Weighted clusters for the spin-1/2 Heisenberg model on the kagome lattice

Spins 1/2 sit on the infinite kagome lattice (3.6.3.6). Its 2D cell has three sites (A1 to A3), and A2(0,1) is A2 shifted by (0,1) cells. Each cell's six bonds are equivalent, with J = 1: A1–A2, A1–A2(0,1), A1–A3, A1–A3(−1,1), A2–A3, A2–A3(−1,0).
H = Σ J Sᵢ·Sⱼ counts each bond once, with ħ = 1. Bound the ground-state energy per site, e.

Bounds are rounded outwards (lower ones down, upper ones up), and a tiny safety margin can shift even round values. Unless stated otherwise, gaps and percentages come from the printed numbers.

Let c be the mean of ⟨S·S⟩ over the bonds. Then e = 2c. Adding angular momenta shows 3c ≥ −3/4 on a triangle (A1, A2, A3). Multiplying by 2/3 gives e ≥ −0.5000.

Any state bounds e from above. These repeat a unit along the given cell vectors, perhaps with commuting or disjoint gates on top, so that interval arithmetic can evaluate them on the infinite lattice.
optimized unit | repeated by | e ≤
three unentangled spins | (1,0) (0,1) | −0.25 + 10⁻⁶
three spins with 6 commuting gates exp(−iθSᶻSᶻ), one a bond, in local axes | (1,0) (0,1) | −0.3769
one 14-site and one 10-site cluster | (2,0) (2,−4) | −0.3870
two 12-site clusters joined by three 4-site and two 3-site gates | (2,−2) (1,3) | −0.4178

For Anderson's cluster bound, spread one cell's total coupling, 6 for c, over the matching terms in a cluster, to make an operator W. Averaged over its symmetry copies, ⟨W⟩ = 3e in the ground state, so e ≥ λ/3 for its lowest eigenvalue λ. The weights can be tuned, and other terms added with weights that cancel over equivalent places, since neither changes that average. These are six of 45 clusters tried with tuned weights, each the best trade-off of bound and simplicity in its size range, except IV, picked as a weaker contrast:
I, a triangle: A1, A2, A3
II, a triangle with four of its six neighbours: A1, A2, A3, A1(1,−1), A3(−1,1), A2(1,0), A2(0,1)
III, A1 with its four neighbours and six further sites: A1, A2, A3, A2(0,1), A3(−1,1), A2(−1,1), A1(−1,1), A2(1,0), A1(1,−1), A3(−1,0), A1(0,−1)
IV, a hexagon with its six neighbours: A1, A3, A2(1,0), A1(1,0), A3(0,1), A2(0,1), A2, A1(0,1), A3(1,0), A1(1,−1), A2(1,1), A3(−1,1)
V, A1 with its four neighbours and eight further sites: A1, A2, A3, A2(0,1), A3(−1,1), A2(1,0), A3(−1,0), A3(0,1), A2(−1,1), A1(0,1), A1(0,−1), A1(1,−1), A1(−1,1)
VI, a hexagon with its six neighbours and four further sites: A1, A3, A2(1,0), A1(1,0), A3(0,1), A2(0,1), A2, A1(0,1), A3(1,0), A2(1,1), A1(1,−1), A3(−1,1), A1(0,−1), A3(−1,0), A1(1,1), A3(1,1)

The table has certified lower bounds on e, with the number of free weights in brackets. The gap is from a row's best bound to the best trial state's energy, relative to that energy's magnitude, 0.4178.
cluster | sites | bonds | equal weights | tuned weights | added pair terms | added four-site terms | gap | seconds
I | 3 | 3 | −0.5001 | none free | none free | not run | 20% | <0.1
II | 7 | 9 | −0.5001 | −0.4815 (4) | −0.4780 (6) | −0.4756 (15) | 14% | 0.1
III | 11 | 15 | −0.5001 | −0.4692 (14) | −0.4663 (45) | not run | 12% | 1
IV | 12 | 18 | −0.5001 | −0.4718 (1) | −0.4668 (2) | −0.4645 (5) | 11% | 0.6
V | 13 | 18 | −0.5001 | −0.4644 (4) | −0.4616 (14) | not run | 10% | 0.7
VI | 16 | 24 | −0.5001 | −0.4632 (6) | −0.4588 (23) | not run | 9.8% | 25
On VI, tuned weights close 45% of the gap from −0.5001 and added pair terms 5.3%.

Number the sites of V from 1 to 13. Each row's terms share its weight evenly.
for | terms | equal weight | mean in a ground state of that W | tuned weight
c | 1–2, 1–3, 1–4, 1–5 | 4/3 | −0.179 | 2.635
c | 2–3, 4–5 | 2/3 | −0.393 | 1.138
c | 2–7, 3–6, 4–8, 5–9 | 4/3 | −0.071 | 0.861
c | 2–11, 3–12, 4–10, 5–13 | 4/3 | −0.071 | 0.861
c | 6–12, 7–11, 8–10, 9–13 | 4/3 | −0.607 | 0.505
Equal weights let c be −0.607 on 6–12 but −0.071 on the equivalent 2–7. Tuning gives these two terms the weights 0.13 and 0.22, and both means become −0.232 in a mixture of the tuned W's lowest states. For total Sᶻ = 1/2, 3/2, 5/2, 7/2, 9/2, W's lowest levels are −1.3932, −1.3801, −1.3801, −1.1421, −0.7723, and no other sector goes below the least of them. With these rounded weights, interval Cholesky factorization proves W ≥ −1.3932, so e ≥ −0.4644.

That optimum still tells apart operators that the lattice makes equivalent. Added terms equalize the sets (a) and (b) in turn, each the best of up to four tried, using five of the ten further free weights.
set | added terms | mean just before its turn | weight
(a) | S·S on 1–6, 1–7, 1–8, 1–9 | 0.025 | 0.041
(a) | S·S on 2–5, 3–4 | 0.030 | −0.106
(a) | S·S on 2–12, 3–11, 4–13, 5–10 | 0.046 | 0.065
(a) | S·S on 6–8, 7–9 | −0.003 | 0
(b) | S·S on 1–10, 1–11, 1–12, 1–13 | 0.028 | 0.041
(b) | S·S on 2–4, 3–5 | 0.028 | −0.106
(b) | S·S on 2–6, 3–7, 4–9, 5–8 | 0.050 | 0.065
The five earlier weights are now 2.592, 1.182, 0.871, 0.871, 0.484. With this rounding, W ≥ −1.3918, so e ≥ −0.4640, a gain of 0.0004. With unrounded weights, the two steps bring 48% and 52% of the gain. The table's −0.4616 comes from a separate certificate, with all 14 free weights tuned to seven decimals.

The best lower bound is the table's entry for VI with added pair terms, whose certificate isn't printed. So −0.4588 ≤ e ≤ −0.4178, which is 0.1678 to 0.2088 below the unentangled state's −0.25. Diagonalizing 18 sites with periods (2,−2) (1,2) gives an uncertified −0.4471.